Rydberg blockade on a 22-site patch of the triangular lattice, at detuning Δ = 1

22 atoms sit on a triangular grid of spacing 1 (dots are empty):
 .   .   1   .   2   .   .
   .   3   4   5   6   .
 7   8   9  10  11  12  13
  14  15  16  17  18  19
 .   .  20  21  22   .   .
A radius of 1.3 blockades 46 pairs. No such pair may be doubly excited. In units of half the Rabi frequency, H = −Σ σˣᵢ − Δk on the allowed configurations, where k counts excited atoms and Δ = 1. Bound the lowest energy E₀.

Bounds, including those on Hψ/ψ, ⟨k⟩ and the cliques' levels, are rounded outwards (lower ones down, upper ones up). Widths come from the printed bounds.

Keeping the blockade only inside the cliques {1,3,4}, {2,5,6}, {7,8,14}, {9,10}, {11,12,18}, {13,19}, {15,16,20}, {17,21,22} enlarges the space, which can only lower the energy. Each clique is then a superatom whose drive grows as √size, with lowest level −(1 + √(1 + 4×3))/2 > −2.303 and −(1 + √(1 + 4×2))/2 = −2, so E₀ ≥ −6×2.303 − 2×2 = −17.818.

Off-diagonal elements are ≤ 0, so E₀ ≥ min Hψ/ψ for any ψ > 0 (Barta). The N(k) configurations with k excitations leave at most F(k) atoms free to be excited. Take ψ = 0.81ᵏ. Then Hψ/ψ (last column) is lowest for an excited set that leaves the most free:
k | N | such a set | its free atoms | F | −k/0.81 − k − 0.81F ≥
0 | 1 | {} | {1…22} | 22 | −17.82
1 | 22 | {1} | {2,5…22} | 19 | −17.63
2 | 185 | {1,2} | {7…22} | 16 | −17.43
3 | 764 | {1,2,7} | {9…13,15…22} | 13 | −17.24
4 | 1657 | {1,2,7,13} | {9,10,11,15,16,17,18,20,21,22} | 10 | −17.04
5 | 1864 | {1,2,7,9,20} | {11,12,13,17,18,19,22} | 7 | −16.85
6 | 996 | {1,2,7,9,13,20} | {11,17,18,22} | 4 | −16.65
7 | 201 | {1,2,7,9,11,20,22} | {13,19} | 2 | −17.27
8 | 8 | {1,2,7,9,11,13,20,22} | {} | 0 | −17.88
So this ψ gives E₀ ≥ −17.88. From above, ψ = 0.8ᵏ weights the rows by N×0.64ᵏ ≈ 1, 14.1, 75.8, 200, 278, 200, 68.4, 8.84, 0.225. The unrounded weights give ⟨k⟩ ≥ 3.960, so E₀ ≤ −(1 + 2/0.8)⟨k⟩ ≤ −13.86.

Now let ψ be any function of k. Barta gives E₀ ≥ −16.97 if every ratio r(k) = ψ(k+1)/ψ(k) has F(k)r(k) ≤ 16.97 − k − k/r(k−1). Rounding each down:
  r(0) = 16.97/22 → 0.7713
  r(1) = (16.97 − 1 − 1/0.7713)/19 → 0.7722
  r(2) = (16.97 − 2 − 2/0.7722)/16 → 0.7737
  r(3) = (16.97 − 3 − 3/0.7737)/13 → 0.7763
  r(4) = (16.97 − 4 − 4/0.7763)/10 → 0.7817
  r(5) = (16.97 − 5 − 5/0.7817)/7 → 0.7962
  r(6) = (16.97 − 6 − 6/0.7962)/4 → 0.8585
  r(7) = (16.97 − 7 − 7/0.8585)/2 → 0.9081
and finally 16.97 − 8 − 8/0.9081 ≈ 0.16 ≥ 0. This is a tridiagonal eigenproblem with squared off-diagonals (k+1)F(k) = 22, 38, 48, 52, 50, 42, 28, 16. Rayleigh's upper bound replaces F(k) by its mean (k+1)N(k+1)/N(k), giving 22, 2²×185/22 ≈ 33.6, 3²×764/185 ≈ 37.2, 4²×1657/764 ≈ 34.7, 5²×1864/1657 ≈ 28.1, 6²×996/1864 ≈ 19.2, 7²×201/996 ≈ 9.89, 8²×8/201 ≈ 2.55.

Or each excited atom brings its own factor:
atoms | neighbours | factor | true occupation ≈
1, 2 | 1: {3,4} | 0.87 | 0.49
7, 13 | 7: {8,14} | 0.87 | 0.40
14, 19 | 14: {7,8,15} | 0.87 | 0.20
20, 22 | 20: {15,16,21} | 0.87 | 0.40
3, 6 | 3: {1,4,8,9} | 0.87 | 0.11
21 | 21: {16,17,20,22} | 0.87 | 0.13
4, 5 | 4: {1,3,5,9,10} | 0.54 | 0.04
8, 12 | 8: {3,7,9,14,15} | 0.54 | 0.04
15, 18 | 15: {8,9,14,16,20} | 0.87 | 0.13
9, 11 | 9: {3,4,8,10,15,16} | 0.87 | 0.25
10 | 10: {4,5,9,11,16,17} | 0.87 | 0.19
16, 17 | 16: {9,10,15,17,20,21} | 0.54 | 0.04
Of the 5698 configurations, none is worse than the first of these three:
  {3,6,7,10,13,15,18,21} excited, none free: −8 − 8/0.87 ≥ −17.196
  {2,3,7,10,13,15,18,21} excited, none free: −8 − 8/0.87 ≥ −17.196
  {1,2,9,11,14,19,20,22} excited, none free: −8 − 8/0.87 ≥ −17.196
So E₀ ≥ −17.196, against −17.88 with one factor.

Barta's and Rayleigh's bounds, each optimized separately, with parameters counted after symmetry and widths relative to the 6.5284 that driving provably gains below −8:
  ψ(k), from the two tridiagonal eigenvalues (8 parameters): [−16.9668, −13.9094], 47%
  a factor per excited atom (12 parameters): [−17.1741, −14.4075], 42%
  × a function of k (19 parameters, 0.1 s): [−16.2375, −14.4206], 28%
  × a factor per free atom (29 parameters, 0.4 s): [−15.0963, −14.5056], 9.0%
  × pair factors at distance 2 in the blockade graph (59 parameters, 2 s): [−14.8462, −14.5142], 5.1%
  eigenvector (all 5698 configurations): [−14.5285, −14.5284]

Eigenvectors also give E₀ ≥ −13.4475 at Δ = 0.75 and −15.7261 at 1.25. By concavity in Δ, the ground state's ⟨k⟩ lies between 4(14.5284 − 13.4475) = 4.3236 and 4(15.7261 − 14.5284) = 4.7908.